The best shape of cluster for the infinite-U Hubbard model on the anisotropic triangular lattice at n = 2/3

Spin-½ electrons move on an infinite two-dimensional lattice, and the operators c are projected so that no site is doubly occupied. The bond vectors, in the lattice basis, are of two types:
  α (sides): (1,0), (0,1), with t = −1
  β (one diagonal): (1,1), with t = −0.7
Each site has six bonds.

  H = −Σ_bonds t T_ij,

with T_ij = Σ_σ (c†_iσ c_jσ + h.c.) and n_i = n_i↑ + n_i↓. There are n = 2/3 electrons per site, and e is the ground-state energy per site.

Which of these clusters of five sites gives the highest lower bound on e? Sites are named by position, so 10 is the site at (1,0).
  (a) 00 01 12 23 34
  (b) 00 01 10 12 21
  (c) 01 02 10 11 22
  (d) 00 01 12 13 22
  (e) 00 01 02 11 22
  (f) 01 10 11 12 21
  (g) 00 01 02 10 11
  (h) 00 01 11 12 22
  (i) 00 01 02 11 12

Bounds are rounded outwards (lower ones down, upper ones up). Gaps come from the printed numbers.

Averaging a ground state over the lattice's symmetries keeps its energy and gives equivalent terms equal means. So if a cluster operator h has the same total coefficient, for each type of term, as one cell of H − μ Σ n_i, then e − (2/3)μ = ⟨h⟩, which is at least the lowest level λ of h over all sectors of particle number and Sᶻ. Each bound has its own best μ, and a cluster's means refer to a mixture of the lowest states of h with the right density. A cell has two α bonds and one β bond, so with the sites numbered as listed, equal weights are:
cluster | bonds | shape | weight of a bond (α, β) | of a site
(a) | α 12, β 23 34 45 | path | 2, 1/3 | 1/5
(b) | α 12 13, β 24 35 | path | 1, 1/2 | 1/5
(c) | α 12 14 34, β 45 | tree | 2/3, 1 | 1/5
(d) | α 12 34 35, β 23 | tree | 2/3, 1 | 1/5
(e) | α 12 23 24, β 14 45 | triangle, two dangling sites | 2/3, 1/2 | 1/5
(f) | α 13 23 34 35, β 14 25 | two triangles | 1/2, 1/2 | 1/5
(g) | α 12 14 23 25 45, β 15 | two triangles, one dangling site | 2/5, 1 | 1/5
(h) | α 12 23 34 45, β 13 24 35 | three triangles | 1/2, 1/3 | 1/5
(i) | α 12 23 24 35 45, β 14 25 | three triangles | 2/5, 1/2 | 1/5

Upper bounds come from trial states. Uncorrelated sites, filled at random, have energy 0. A Fermi sea with one fixed spin direction on each site (a net spin of 0.33 per site) gives e ≤ −0.9157. Separate strips holding 5/6 of the bonds, in matrix-product states of bond dimension 50, give e ≤ −0.8303. A gap is the distance from a lower bound to −0.9157, relative to the energy 0.9157 gained over the uncorrelated sites.

Each bound is at its best μ. N lists the particle numbers in one optimal mixture, with uncertified probabilities.
cluster | equal weights | optimized weights | gap | N | seconds
(a) | −2.2330 | −1.7049 | 86% | 3 (0.67), 4 (0.33) | 0.2
(b) | −1.6903 | −1.5662 | 71% | 3 (0.67), 4 (0.33) | <0.1
(c) | −1.6097 | −1.5123 | 65% | 3 (0.67), 4 (0.33) | 0.1
(d) | −1.6067 | −1.5301 | 67% | 3 (0.67), 4 (0.33) | 0.1
(e) | −1.4725 | −1.3966 | 53% | 3 (0.67), 4 (0.33) | 0.1
(f) | −1.4236 | −1.4095 | 54% | 3 (0.67), 4 (0.33) | <0.1
(g) | −1.4471 | −1.4095 | 54% | 3 (0.67), 4 (0.33) | 0.1
(h) | −1.4080 | −1.3881 | 52% | 3 (0.67), 4 (0.33) | <0.1
(i) | −1.2826 | −1.2239 | 34% | 3 (0.67), 4 (0.33) | 0.1

Cluster (i) is best either way. Reweighting helps (a) most, by 0.5281.

The weights of (a), at μ = 4.21, round to
  h = 2 T_12 + 0.39 T_23 + 0.28 T_34 + 0.03 T_45 − 1.76 n_1 − 2.06 n_2 − 0.25 n_3 − 0.12 n_4 − 0.02 n_5.
With 0, 1, 2, … electrons the lowest levels are about 0.00, −3.94, −4.468, −4.512, −4.511, −4.21. The proved minimum gives e ≥ −4.5122 + 4.21 × 2/3 ≥ −1.7056. A separate certificate, not shown, has less rounded coefficients, and its own minimum over all particle numbers gives −1.7049.

The weights of (h), at μ = 1.61, round to
  h = 0.85(T_12 + T_45)/2 + 1.15(T_23 + T_34)/2 + 0.36(T_13 + T_35)/2 + 0.34 T_24 − 0.49(n_1 + n_5)/2 − 0.8(n_2 + n_4)/2 − 0.32 n_3.
The levels are about 0.00, −1.02, −2.01, −2.461, −2.462, −1.61. The proved minimum gives e ≥ −2.4619 + 1.61 × 2/3 ≥ −1.3886. A separate certificate with less rounded coefficients gives −1.3881.

For (i), at μ = 0.5, h is the sum over rows of the coefficient times the average of the operators.
operators | equal share | mean at equal shares (uncertified) | optimized coefficient, rounded
T_ij on α bonds, total 2:
  T_12 | 1/5 | −0.42 | 0.56
  T_23 | 1/5 | −0.37 | 0.51
  T_24 | 1/5 | −0.54 | 0.46
  T_35 | 1/5 | −0.64 | 0.13
  T_45 | 1/5 | −0.26 | 0.34
T_ij on β bonds, total 0.7:
  T_14 | 1/2 | −0.60 | 0.21
  T_25 | 1/2 | −0.50 | 0.49
n_i, total −0.5:
  n_1 | 1/5 | 0.63 | −0.09
  n_2 | 1/5 | 0.69 | −0.38
  n_3 | 1/5 | 0.63 | −0.1
  n_4 | 1/5 | 0.70 | 0.02
  n_5 | 1/5 | 0.68 | 0.05
The levels are about 0.00, −1.14, −1.538, −1.560, −1.557, −0.50. The proved minimum gives e ≥ −1.5597 + 0.5 × 2/3 ≥ −1.2264. A separate certificate with less rounded coefficients gives −1.2239. Equal weights let ⟨T_45⟩ exceed ⟨T_35⟩ by 0.38, and the optimum brings both to about −0.43.

The gap 0.3082 of (i) splits among the terms of H by the difference of their uncertified means:
term | coefficient per site | mean in the bound | in the best trial state | part of the gap
T_ij on α bonds | 2 | −0.4296 | −0.3534 | 0.152
T_ij on β bonds | 0.7 | −0.5210 | −0.2985 | 0.156

Two shapes can share H, each adding its own λ. Pairing (i) with (h) gives −1.2200, and pairing it with (a), (b), (c), (d), (e), (f) or (g) gains nothing at this precision.

Result: −1.2200 ≤ e ≤ −0.9157, a gap of 33%. The lower bound comes from pairing (i) with (h), by a separate certificate that is not shown.